13 electrons in a three-dimensional parabolic dot

N = 13 electrons have H = Σ½(pᵢ² + rᵢ²) + ΣV(rᵢⱼ) on ℝ³, in oscillator units, with V = 2/r for each of 78 pair distances r. This is Hooke's atom with ω = 1/4 in atomic units. E is the ground-state energy.

Bounds are rounded outwards (lower ones down, upper ones up). Gaps come from the printed numbers.

Filling shells gives 2 × 1.5 + 6 × 2.5 + 5 × 3.5 = 35.5 for V = 0, of which 34 is internal. Keeping fractions x of the internal kinetic energy and y of the trap leaves 34√(xy).

Tangent: convexity in r² gives 1/r ≥ 3/(2 × 3.3) − r²/(2 × 3.3³). Over 78 pairs that uses 13 × 2/3.3³ = 0.72349 of the trap, so E ≥ 1.5 + 34√0.27651 + 234/3.3, at least 90.28.

Pairs: give them 0.5 of the kinetic energy and 0.87 of the trap, as 1p²/13 + 0.87r²/26 + 2/r each. Its levels are certified to be at least 1.0562 if even and 1.0726 if odd, and the Young diagram [2⁶,1] allows the most even pairs, (78 − 30)/2 = 24. So E ≥ 1.5 + 34√(0.5 × 0.13) + 24 × 1.0562 + 54 × 1.0726 ≥ 93.43. Giving them everything, as Hall and Post do, yields 93.09.

Onsager: centre a countercharge 13 on the centre of mass, ρ = 0, filling a ball of radius 3.25. Its potential is at least 19.5(1 − ρ²/31.6875)/3.25, and its self-energy is 101.4/3.25. Spreading each electron in a ball of radius 3.25/∛13 costs at most 0.9∛13/3.25. As field energy is positive, ΣV + 0.75740 × ½Σρᵢ² ≥ 2 × (46.800 − 8.465) up to rounding, so E ≥ 1.5 + 34√0.24260 + 76.670, at least 94.91.

From above, average the C(12, 5) determinants of least quanta at internal frequency Ω. By relative quanta q, with 1/r in units of √(Ω/2π):
q | pairs | ⟨1/r⟩ | product
0 | 269/22 | 2 | 24.455
1 | 3699/88 | 4/3 | 56.045
2 | 889/88 | 7/6 | 11.786
3 | 1125/88 | 1 | 12.784
4 | 75/88 | 11/12 | 0.781
The sum is 105.851, so the energy is 1.5 + 17(Ω + 1/Ω) + 84.457√Ω, and Ω = 0.46 gives E ≤ 103.56.

Relative to the shift 103.56 − 35.5, the gaps are 20% for the tangent, 15% for pairs and 13% for Onsager, so 94.91 ≤ E ≤ 103.56.

For other N:
N | free | tangent point | tangent bound | radius | Onsager | Ω | upper
6 | 13 | 2.7 | 25.35 | 2.7 | 25.41 | 0.57 | 28.48
12 | 32 | 3.25 | 79.15 | 3.2 | 82.82 | 0.47 | 90.65
14 | 39 | 3.35 | 101.93 | 3.35 | 107.62 | 0.45 | 117.11
26 | 87 | 4 | 282.27 | 3.95 | 308.24 | 0.37 | 328.38